Where the heavier nuclei go in HeH₄⁵⁺ as an uneven chain

Sites 1–5 are fixed on the z axis at 0, 1.05, 1.75, 2.45 and 3.85. Arrangement I has He on 1; II has He on 2; III has He on 3; IV has He on 4; V has He on 5. The other sites hold protons. An electron in ℝ³ has H = −½Δ − Σ Zᵢ/rᵢ in atomic units, Zᵢ being the 5 charges and rᵢ its distances to them. How do I, II, III, IV and V rank by the ground energy E, and by E + U with the nuclear repulsion U?

Bounds are rounded outwards (lower ones down, upper ones up). Differences and the percentage come from the printed bounds.

First, each one's point group, its repulsion, and the upper bound from an atomic orbital exp(−Zᵢrᵢ) on the best site:
I (C∞v): U = 2/0.7 + 2/1.05 + 2/1.4 + 2/1.75 + 1/2.1 + 2/2.45 + 1/2.8 + 2/3.85 is in [9.5024, 9.5025]. Site 1 feels the potential 1/1.05 + 1/1.75 + 1/2.45 + 1/3.85 ≈ 2.19, and gives E ≤ −4.14.
II (C∞v): U = 3/0.7 + 2/1.05 + 3/1.4 + 1/1.75 + 1/2.1 + 1/2.45 + 2/2.8 + 1/3.85 is in [10.7631, 10.7632]. Site 2 feels the potential 1/0.7 + 1/1.05 + 1/1.4 + 1/2.8 ≈ 3.45, and gives E ≤ −5.18.
III (C∞v): U = 4/0.7 + 1/1.05 + 2/1.4 + 2/1.75 + 2/2.1 + 1/2.45 + 1/2.8 + 1/3.85 is in [11.2155, 11.2156]. Site 3 feels the potential 2/0.7 + 1/1.75 + 1/2.1 ≈ 3.90, and gives E ≤ −5.48.
IV (C∞v): U = 3/0.7 + 1/1.05 + 4/1.4 + 1/1.75 + 1/2.1 + 2/2.45 + 1/2.8 + 1/3.85 is in [10.5760, 10.5761]. Site 4 feels the potential 1/0.7 + 2/1.4 + 1/2.45 ≈ 3.27, and gives E ≤ −5.03.
V (C∞v): U = 2/0.7 + 1/1.05 + 3/1.4 + 1/1.75 + 2/2.1 + 1/2.45 + 2/2.8 + 2/3.85 is in [9.1181, 9.1182]. Site 5 feels the potential 1/1.4 + 1/2.1 + 1/2.8 + 1/3.85 ≈ 1.81, and gives E ≤ −3.79.

By Lieb's monotonicity theorem, E can't fall if none of the 10 distances shrinks. No matching of equal nuclei does that for any two of I, II, III, IV and V.

Write E = −k²/2. Relative to −½Δ + k²/2, each k/rᵢ has the eigenvalue 1/n on the nth shell of Sturmians (hydrogen orbitals with exponent k) about its site. Raising these to 1/(N+1) past shell N can only strengthen the attraction, and dropping them only weaken it, so finite matrices enclose E (Birman–Schwinger). The table has these enclosures, and how many of the 10 pairs they order.
N | I | II | III | IV | V | by E | by E+U | time
2 | [−5.78, −3.39] | [−6.33, −4.14] | [−6.57, −4.36] | [−6.26, −3.98] | [−5.61, −3.04] | 0 | 0 | 0.2 s
4 | [−4.82, −4.24] | [−5.62, −5.02] | [−5.84, −5.22] | [−5.49, −4.92] | [−4.47, −3.98] | 6 | 3 | 0.2 s
6 | [−4.67, −4.49] | [−5.49, −5.30] | [−5.73, −5.55] | [−5.38, −5.22] | [−4.35, −4.23] | 9 | 8 | 0.2 s
8 | [−4.636, −4.564] | [−5.459, −5.382] | [−5.695, −5.627] | [−5.349, −5.286] | [−4.327, −4.283] | 10 | 10 | 0.3 s
12 | [−4.619, −4.596] | [−5.443, −5.419] | [−5.681, −5.660] | [−5.335, −5.314] | [−4.317, −4.303] | 10 | 10 | 0.6 s

With the best bounds above, the differences in E are II − III in [0.217, 0.262], IV − II in [0.084, 0.129], I − IV in [0.695, 0.739] and V − I in [0.279, 0.316]. So III < II < IV < I < V. The widest enclosure is 1.8% of the least difference between III and V, 1.343. The differences in E + U are I − V in [0.068, 0.106], IV − I in [0.334, 0.379], II − IV in [0.058, 0.104] and III − II in [0.190, 0.236]. So V < I < IV < II < III.